Slowest relaxation of exchange of quanta between equally spaced levels

N particles react by
A + C ⇌ 2B, k = 4 forward, 1 back
A + D ⇌ B + C, k = 1 forward, 1 back
A + E ⇌ B + D, k = 2 forward, 1 back
A + E ⇌ 2C, k = 1 forward, 2 back
A + F ⇌ B + E, k = 4 forward, 1 back
A + F ⇌ C + D, k = 2 forward, 1 back
B + D ⇌ 2C, k = 1 forward, 4 back
B + E ⇌ C + D, k = 1 forward, 2 back
B + F ⇌ C + E, k = 1 forward, 1 back
B + F ⇌ 2D, k = 2 forward, 1 back
C + E ⇌ 2D, k = 2 forward, 1 back
C + F ⇌ D + E, k = 4 forward, 1 back
D + F ⇌ 2E, k = 2 forward, 1 back
at rates k·nn′/N, or k·n(n − 1)/N for like reactants. Bound the master equation's least nonzero decay rate Δ, over all compositions, as N → ∞.

All bounds are rounded outwards (lower ones down, upper ones up). The percentage width comes from the printed bounds.

Write dp/dt = −Hp/N. Detailed balance holds at A:B:C:D:E:F = 1:2:1:2:2:1, so H is similar to a sum of positive terms hᵢⱼ, one for each pair of particles. It conserves n(B) + 2n(C) + 3n(D) + 4n(E) + 5n(F). Two particles: H = [[4,−2], [−4,2]] on AC,BB; H = [[1,−1], [−1,1]] on AD,BC; H = [[3,−1,−4], [−2,2,−8], [−1,−1,12]] on AE,BD,CC; H = [[6,−1,−1], [−4,2,−2], [−2,−1,3]] on AF,BE,CD; H = [[3,−1,−2], [−1,3,−2], [−2,−2,4]] on BF,CE,DD; H = [[4,−1], [−4,1]] on CF,DE; H = [[2,−2], [−2,2]] on DF,EE; and H = 0 on any other pair. So a pair term has norm 13.

Upper bounds. The fractions obey a′ = −4ac − ad − 3ae − 6af + b² + bc + bd + be + 2c² + cd, b′ = 8ac + ad + 2ae + 4af − 2b² − bc − 2bd − 2be − 3bf + 4c² + 2cd + ce + d², c′ = −4ac + ad + 2ae + 2af + b² − bc + 2bd + be + bf − 12c² − 3cd − 3ce − 4cf + d² + de, d′ = −ad + 2ae + 2af + bc − 2bd + be + 4bf + 4c² − 3cd + 4ce + 4cf − 4d² − de − 2df + e², e′ = −3ae + 4af + bd − 2be + bf + 2c² + 2cd − 3ce + 4cf + d² − de + 4df − 2e², f′ = −6af + be − 3bf + cd + ce − 4cf + d² + de − 2df + e². Near an equilibrium, linear observables are eigenfunctions up to an error of order 1/√N, so each nonzero eigenvalue x of the linearized dynamics is at least Δ. Among the species present, its matrix is minus the Jacobian. For absent species it is instead minus the rate matrix of one such particle in that background, which counts as lost when a reaction leaves two of them. A search for equilibria with low x gave these examples. By composition A:B:C:D:E:F,
1:0:0:0:0:0 has [[0,0,0,0,0,0], [0,0,0,0,0,0], [0,0,4,0,0,0], [0,0,0,1,0,0], [0,0,0,0,3,0], [0,0,0,0,0,6]], x²(x − 1)(x − 3)(x − 4)(x − 6) = 0, so Δ ≤ 1.
0:0:0:0:0:1 has [[6,0,0,0,0,0], [0,3,0,0,0,0], [0,0,4,0,0,0], [0,0,0,2,0,0], [0,0,0,0,0,0], [0,0,0,0,0,0]], x²(x − 2)(x − 3)(x − 4)(x − 6) = 0, so Δ ≤ 2.
1024:512:64:32:8:1 has [[318,−1128,3296,448,2560,6144], [−564,2195,−8264,−192,−1088,−2560], [206,−1033,6268,−1928,−2400,−2304], [14,−12,−964,2506,−2800,−4288], [20,−17,−300,−700,4352,−4992], [6,−5,−36,−134,−624,8000]]/1641, so Δ ≤ 1.186.
1:2:1:2:2:1 has [[18,−9,−4,−2,1,6], [−18,20,−20,−3,1,2], [−4,−10,46,−8,−3,0], [−4,−3,−16,28,−10,−10], [2,1,−6,−10,20,−18], [6,1,0,−5,−9,20]]/9, x²(6561x⁴ − 110808x³ + 684126x² − 1840068x + 1826000) = 0, so Δ ≤ 3.255.
1:4:4:16:32:32 has [[320,−60,−32,−7,−1,6], [−240,212,−100,−33,2,8], [−128,−100,376,−61,−10,10], [−112,−132,−244,245,−70,−2], [−32,16,−80,−140,167,−88], [192,64,80,−4,−88,66]]/89, so Δ ≤ 2.246.

Lower bounds. H² sums products of pair terms that coincide (≥ 0), share one particle (T) or are disjoint (R ≥ 0). If T + tR ≥ κH for n particles and some fixed t, averaging over the n-subsets of N particles gives T + tR(n − 3)/(N − 3) ≥ κH(N − 2)/(n − 2). For large N the left side is at most H², so Δ ≥ κ/(n − 2). For n = 3, κ is the least generalized eigenvalue away from the zero mode. On the worst classes of connected states on which H acts:
AAD,ABC,BBB: H = [[2,−1,0], [−2,5,−6], [0,−4,6]], T = [[2,−5,6], [−10,25,−30], [8,−20,24]], κ(κ − 5) = 0, κ = 0
AAE,ABD,ACC,BBC: H = [[6,−1,−4,0], [−4,3,−8,−2], [−2,−1,20,−2], [0,−1,−8,4]], T = [[18,−4,−44,10], [−16,7,−48,6], [−22,−6,228,−34], [20,3,−136,18]], 11κ³ − 156κ² + 247κ + 392 = 0, κ = −0.9624
ABF,ACE,ADD,BBE,BCD,CCC: H = [[9,−1,−2,−2,−1,0], [−1,10,−2,−2,−1,−12], [−2,−2,6,0,−1,0], [−4,−4,0,6,−2,0], [−2,−2,−2,−2,6,−24], [0,−1,0,0,−1,36]], T = [[40,−3,−14,−12,−1,36], [−3,74,−16,−16,4,−372], [−14,−16,18,10,−6,48], [−24,−32,20,24,−10,96], [−2,8,−12,−10,41,−672], [3,−31,4,4,−28,864]], 603κ⁵ − 24145κ⁴ + 282100κ³ − 1349111κ² + 2652503κ − 1614544 = 0, κ = 1.080
ACF,ADE,BBF,BCE,BDD,CCD: H = [[14,−1,−2,−1,0,−2], [−4,5,0,−1,−2,−4], [−4,0,8,−1,−2,0], [−4,−1,−2,6,−2,−4], [0,−2,−4,−2,8,−8], [−2,−1,0,−1,−2,18]], T = [[130,−11,−30,−8,12,−42], [−44,16,18,3,−14,−12], [−60,9,42,−4,−18,28], [−32,3,−8,25,−2,−56], [48,−14,−36,−2,44,−88], [−42,−3,14,−14,−22,170]], 542κ⁵ − 15625κ⁴ + 162493κ³ − 753921κ² + 1550852κ − 1110215 = 0, κ = 1.538
AFF,BEF,CDF,CEE,DDE: H = [[12,−1,−1,0,0], [−8,5,−2,−2,−2], [−4,−1,9,−2,−2], [0,−1,−2,8,−2], [0,−2,−4,−4,6]], T = [[72,−9,−12,4,4], [−72,17,−2,−10,−2], [−48,−1,58,−16,−14], [16,−5,−16,42,−10], [32,−2,−28,−20,22]], (κ − 5)(85κ³ − 1177κ² + 4562κ − 4038) = 0, κ = 1.254
BFF,CEF,DDF,DEE: H = [[6,−1,−2,0], [−2,7,−2,−2], [−4,−2,8,−2], [0,−4,−4,4]], T = [[18,−7,−14,6], [−14,29,−6,−8], [−28,−6,44,−12], [24,−16,−24,14]], 7κ³ − 76κ² + 227κ − 134 = 0, κ = 0.7788
That proves nothing.
For n = 4, t = 1, κ is the least generalized eigenvalue away from the zero mode. On the worst classes of connected states on which H acts:
AAAD,AABC,ABBB: H = [[3,−1,0], [−3,9,−6], [0,−8,6]], T + R = [[6,−10,6], [−30,82,−54], [24,−72,48]], κ² − 10κ + 8 = 0, κ = 5 − √17
AAAE,AABD,AACC,ABBC,BBBB: H = [[9,−1,−4,0,0], [−6,4,−8,−2,0], [−3,−1,28,−2,0], [0,−2,−16,8,−12], [0,0,0,−4,12]], T + R = [[54,−8,−88,10,0], [−48,16,−96,−4,24], [−66,−12,584,−58,24], [60,−4,−464,108,−168], [0,8,64,−56,120]], 7κ⁴ − 262κ³ + 2740κ² − 7504κ − 5584 = 0, κ = −0.6034
AAAF,AABE,AACD,ABBD,ABCC,BBBC: H = [[18,−1,−1,0,0,0], [−12,8,−2,−2,−4,0], [−6,−1,13,−2,−2,0], [0,−4,−8,7,−8,−3], [0,−2,−2,−2,22,−6], [0,0,0,−1,−8,9]], T + R = [[216,−18,−22,4,6,0], [−216,54,0,−16,−48,30], [−132,0,132,−22,−46,18], [96,−32,−88,50,−72,6], [36,−24,−46,−18,352,−144], [0,20,24,2,−192,90]], 47κ⁵ − 2159κ⁴ + 35667κ³ − 254786κ² + 718626κ − 426332 = 0, κ = 0.7923
That proves nothing.

Lower bounds on Δ as n grows. Knabe's version uses only the n-particle gap ε and the pair term's norm, and the other columns are κ/(n − 2):
n | largest matrix | gap ε of H ≥ | Knabe (ε − 13)/(n − 2) | t = 0 | t = 1 | t = 100 | seconds
3 | 6 | 2.468 | none | fails (≈ −0.96) | fails (≈ −0.96) | fails (≈ −0.96) | 0.07
4 | 12 | 3.255 | none | fails (≈ −0.33) | fails (≈ −0.30) | fails (≈ −0.24) | 0.1
5 | 20 | 4.134 | none | 0.0273 | 0.0733 | 0.169 | 0.2
7 | 49 | 6 | none | 0.321 | 0.392 | 0.503 | 0.6
10 | 141 | 8.9 | none | 0.534 | 0.594 | 0.669 | 2

So 0.669 ≤ Δ ≤ 1, a width of 33% of the upper bound. A worst state (uncertified) at n = 10, t = 100 has mean composition 68:23:1:7:1:<1%, against 100:0:0:0:0:0% for the best equilibrium above.